Certifying the spin gap of resorcinol in the extended Hubbard model

The molecule is C₆H₆O₂, with the SMILES Oc1cccc(O)c1. Its eight heavy atoms, numbered in that order, have one π orbital each, and the eight bonds are 1–2–…–7, 2–8 and 6–8. The Hamiltonian is H = −t Σ hᵢⱼ + Σ εᵢnᵢ + U Σ nᵢ↑nᵢ↓ + V Σ (nᵢ − zᵢ)(nⱼ − zⱼ), where hᵢⱼ = Σσ (c†ᵢσ cⱼσ + h.c.) hops along a bond. Here t = 1, U = 3 and V = 1 on the bonds, so energies are in units of t. The site energy εᵢ is −3.5 on oxygens 1 and 7, and 0 elsewhere. The core charge zᵢ is 2 on atoms 1 and 7, and 1 elsewhere.

For 10 π electrons in this finite lattice model, E(S) is the lowest energy with total spin S. Which spin lies lowest, and by how much?

Bounds are rounded outwards (lower ones down, upper ones up). Gaps and percentages come from the rounded numbers.

The Hückel levels are −3.8324, −3.7841, −1.8343, −0.9321, −0.8301, 1.0355, 1.1142 and 2.0633, so 10 free electrons close a shell below a gap of 1.8656. Atom by atom, the frontier orbitals are (0.16, −0.44, −0.53, 0, 0.53, 0.44, −0.16, 0) at −0.8301 and (0.06, −0.28, −0.31, 0.60, −0.31, −0.28, 0.06, 0.54) at 1.0355.

S | multiplets | free electrons | E(S) ≤ (numerical eigenvector)
0 | 1,176 | −22.43 | −13.918
1 | 1,512 | −20.56 | −12.668
2 | 420 | −18.51 | −11.124
3 | 28 | −14.62 | −8.838

The trial states suggest Δ = E(1) − E(0) ≈ 1.250, but a positive lower bound on Δ needs a lower bound on E(1) above −13.918. We minimize ⟨H⟩ over moments for which ⟨A†B⟩ is a positive semidefinite matrix, and verify the dual solution in interval arithmetic. The sector enters as ⟨A†Z⟩ = 0 for Z = Σnᵢ − 10 and the total Sᶻ − S and S⁺, which annihilate a multiplet's top state. Moments are averaged over the symmetry (1↔7, 2↔6, 3↔5). Rung 0 draws A and B from 1, cᵢσ, nᵢ, nᵢ↑nᵢ↓, cᵢ↑cᵢ↓ and the spins Sᵢ, and each later rung adds a family, all together with adjoints, spin-rotated images and i ↔ j.

rung | added | moments | seconds | E(0) ≥ | E(1) ≥ | Δ ≥ | Δ ≤
0 | – | 119 and 214 | 0.2 | −16.560 | −14.715 | −0.797 | 3.892
1 | nᵢ↓cᵢ↑ on the 8 atoms | 164 and 304 | 0.3 | −15.304 | −14.058 | −0.140 | 2.636
2 | c†c and cc on all 28 pairs (the D, Q and G conditions) | 731 and 1804 | 24 | −14.012 | −12.710 | 1.208 | 1.344
3 | Sᶻᵢcⱼ↑ + S⁻ᵢcⱼ↓ on the 8 bonds | 833 and 2008 | 26 | −14.012 | −12.710 | 1.208 | 1.344
4 | nᵢcⱼ↑ on the 8 bonds | 1017 and 2386 | 34 | −14.005 | −12.709 | 1.209 | 1.337
5 | c†ⱼ↓cᵢ↑cᵢ↓ on the 8 bonds | 1273 and 2898 | 44 | −13.992 | −12.708 | 1.210 | 1.324
6 | Sᶻᵢcₖ↑ + S⁻ᵢcₖ↓ on the 10 pairs i, k two bonds apart | 1683 and 3792 | 66 | −13.973 | −12.707 | 1.211 | 1.305

Rung 2 is the first to prove Δ > 0, and the last bracket is 7.5% as wide as the expected gap. For the other spins, rung 1 without the condition on S⁺ gives E(S) ≥ −12.182 for all S ≥ 2. So the ground state is a singlet, and these bounds put every other spin at least 1.211 higher. Here the sectors are small enough for verified Cholesky factorizations of H − E. With the numerical eigenvectors they give −13.9188 ≤ E(0) ≤ −13.9187 and −12.6686 ≤ E(1) ≤ −12.6685, so 1.2501 ≤ Δ ≤ 1.2503. The differences of each rung's two lower bounds, 1.246, 1.302, 1.302, 1.296, 1.284 and 1.266 from rung 1 on, are only estimates. At rung 3, a rotation-invariant mixture with only ⟨S²⟩ ≥ 2 has 833 moments and gives E(1) ≥ −13.245, a loss of 0.535. Keeping Sᶻ = 1 but dropping the condition on S⁺ gives −12.712, a loss of 0.002.

Some uncertified moments at rung 6, beside the symmetry-averaged trial states', are:

moment | S = 0, optimum | S = 0, trial | S = 1, optimum | S = 1, trial
⟨Sᶻ₁⟩ | 0.000 | 0.000 | 0.031 | 0.029
⟨Sᶻ₂⟩ | 0.000 | 0.000 | 0.160 | 0.162
⟨Sᶻ₃⟩ | 0.000 | 0.000 | 0.174 | 0.177
⟨Sᶻ₄⟩ | 0.000 | 0.000 | 0.120 | 0.118
⟨Sᶻ₈⟩ | 0.000 | 0.000 | 0.148 | 0.145
⟨h₁₂⟩ | 0.577 | 0.575 | 0.598 | 0.592
⟨h₂₃⟩ | 1.187 | 1.196 | 0.820 | 0.814
⟨h₂₈⟩ | 1.206 | 1.214 | 0.915 | 0.922
⟨h₃₄⟩ | 1.252 | 1.260 | 0.997 | 1.000
electrons per orbital at −0.9321 | 1.912 | 1.920 | 1.546 | 1.543
electrons per orbital at −0.8301 | 1.910 | 1.920 | 1.419 | 1.420
electrons per orbital at 1.0355 | 0.094 | 0.085 | 0.472 | 0.460
electrons per orbital at 1.1142 | 0.097 | 0.086 | 0.579 | 0.589

For other values of V the first rungs give these lower bounds on Δ.

V | E(0) ≤ | E(1) ≤ | difference | rung 1 | rung 2 | rung 3 | rung 4
0 | −12.971 | −11.967 | 1.004 | 0.451 | 0.950 | 0.955 | 0.958
0.375 | −13.284 | −12.207 | 1.077 | 0.274 | 1.033 | 1.033 | 1.036
0.75 | −13.643 | −12.473 | 1.170 | 0.048 | 1.130 | 1.130 | 1.131
1.5 | −14.600 | −13.119 | 1.481 | −0.726 | 1.407 | 1.407 | 1.408
3 | −19.554 | −16.153 | 3.401 | −1.782 | 2.949 | 2.949 | 2.964